Heat-bath dynamics of the paths of a 3-state Markov chain

A doubly infinite sequence of the letters a, b, c is a stationary Markov chain, whose transition matrix is [[2,1,2], [3,2,0], [2,3,0]]/5. At rate 1 each site is redrawn given all the others. Bound the generator's gap Δ in equilibrium.

All bounds are rounded outwards (lower ones down, upper ones up). The percentage width comes from the printed bounds, as does the percentage after “at least”, which is rounded down.

Minus the generator is H = Σhᵢ, with projectors hᵢ = 1 − (conditional average over site i). In each context, with a dot for that site, the odds of a:b:c are
4:3:4 in a·a
1:1:3 in a·b
1:1:0 in b·a
3:4:0 in b·b
4:9:0 in c·a
1:3:0 in c·b
Elsewhere its value is forced.
The moves connect all fillings of 2 or more sites, so only constants are invariant.

Path coupling gives Δ ≥ κ if a one-site difference between two copies always heals faster, by κ, than it spreads. The same update rule extends to forbidden configurations, so the copies may pass through those. The difference heals at rate 1, and spreads at the total variation by which it shifts a neighbour's law. When the site beyond is a, b, c, that is:
difference | left | right | worst total
a/b | 13/55, 1/14, 3/52 | 4/11, 3/5, 0 | 46/55
a/c | 7/11, 1/2, 9/13 | 60/143, 3/5, 0 | 84/65
b/c | 4/5, 4/7, 3/4 | 5/26, 5/28, 0 | 129/130
So κ = 1 − 84/65 = −19/65, which fails.

H² is H plus anticommutators, and only nearby ones can be negative. They obey {hᵢ,hⱼ} ≥ −c(hᵢ + hⱼ), with c the largest canonical correlation below 1 between the two sites, given the rest. The leading cases, one for each nonzero value:
context | joint weights | c²
a··a | [[4,3,4], [3,3,0], [4,9,0]] | 1573x² − 494x + 10 = 0, x = 0.292
a··b | [[4,4,12], [3,4,0], [4,12,0]] | 7700x² − 3733x + 75 = 0, x = 0.464
b··a | [[4,3,4], [4,4,0], [0,0,0]] | 61/308
b··b | [[3,3,9], [3,4,0], [0,0,0]] | 16/49
c··a | [[4,3,4], [9,9,0], [0,0,0]] | 0.265
c··b | [[4,4,12], [9,12,0], [0,0,0]] | 159/364
So c ≤ 0.682: H² ≥ (1 − 2c)H has coefficient −0.364 and fails.

The transfer matrix on a, b, c is [[2,1,2], [3,2,0], [2,3,0]]/5. From (x − 1)(25x² + 5x + 2) = 0 its top eigenvalue is 1, with left vector (15, 11, 6) and right (1, 1, 1). So P(aa) = 3/16, P(ab) = 3/32, P(ac) = 3/16, P(ba) = 33/160, P(bb) = 11/80, P(ca) = 3/40, P(cb) = 9/80.

Upper bounds. A test function Σₓe^(ikx)uₓ gives Δ ≤ f/S, its Dirichlet form over its variance, per site. Below, [w] is 1 where the string w occurs and 0 elsewhere. For u = [a] − [c] at k = π, f sums probability × rate × |change|² over one direction of each move that contributes: (c→a)a 3/40 × 4/11 × 4; (c→a)b 9/80 × 1/5 × 4; (c→b)a 3/40 × 3/11 × 1; (c→b)b 9/80 × 1/5 × 1; a(b→a)a 9/160 × 4/11 × 1; a(b→a)b 3/80 × 1/5 × 1; b(b→a)a 33/400 × 1/2 × 1; b(b→a)b 11/200 × 3/7 × 1; c(b→a)a 27/400 × 4/13 × 1; c(b→a)b 9/200 × 1/4 × 1. S is the Fourier sum of the covariances at all distances, and both come from unrounded values. The best few distinct bounds from each length of string, with k the best multiple of π/2 or π/3 for each u:
u | mean | covariance at distance 0, 1, … | k | S | f | Δ ≤
[a] | 15/32 | 255/1024, −33/1024, −69/5120 | 2π/3 | 2295/7504 | 0.1746 | 0.571
[c] | 3/16 | 39/256, −9/256, −33/6400 | π | 9/44 | 51/550 | 34/75
[a] − [c] | 9/32 | 591/1024, −789/5120, −393/25600 | π | 579/704 | 0.367 | 0.447
[b] − [c] | 5/32 | 519/1024, 3/5120, −0.0407 | π/2 | 5241/8864 | 0.346 | 0.586
[ac] | 3/16 | 39/256, −9/256, −33/6400 | π | 9/44 | 51/550 | 34/75
[cb] | 9/80 | 639/6400, −81/6400, −81/6400 | 2π/3 | 24831/187600 | 801/10400 | 469/806
[acb] | 9/80 | 639/6400, −81/6400, −81/6400 | 2π/3 | 24831/187600 | 801/10400 | 469/806
[cba] | 27/400 | 0.0629, −0.00456, −0.00456 | 2π/3 | 0.0836 | 0.0690 | 0.826
Optimizing u on 2, 3, 4, 5, 6 sites (4, 10, 24, 58, 140 parameters, 0.1 s) gives Δ ≤ 0.336, 0.3194, 0.31854, 0.31848, 0.31848 at k = 31π/48.

Lower bounds. Let εₘ be the least nonzero level of m consecutive terms with the worst fixed boundary. Terms more than 1 apart commute, so their products are ≥ 0, and ‖h‖ ≤ 1. Squaring the block and adding its translates, as Knabe did, then gives Δ ≥ (mεₘ − 1)/(m − 1). Gosset and Mozgunov's weights j(m + 1 − j) on the terms give (28/27)(ε₆ − 3/28) at m = 6. A semidefinite program also finds a γ for which H² − γH splits into positive m-term pieces and positive distant products, so Δ ≥ γ.
m | largest matrix | εₘ ≥ | that boundary | Knabe | Gosset–Mozgunov | unknowns in the program | γ | seconds
2 | 7 | 0.3189 | a…b | none | none | 10 | 0.120 | 0.03
3 | 17 | 0.3097 | c…b | none | 0.0134 | 87 | 0.303 | 0.04
4 | 41 | 0.3107 | a…b | 0.0809 | 0.131 | 577 | 0.3157 | 0.3
5 | 99 | 0.3086 | a…b | 0.135 | 0.181 | 3532 | 0.31801 | 9
6 | 239 | 0.3067 | c…b | 0.168 | 0.206 | – | not run | 0.1

So 0.31801 ≤ Δ ≤ 0.31848, a width of 0.15% of the upper bound. The level ε₆ ≤ 0.3068, with 2, 7, 7, 13, 43, 28% of its energy on successive terms, lies at least 3.5% below Δ: the ends put it inside the bulk gap.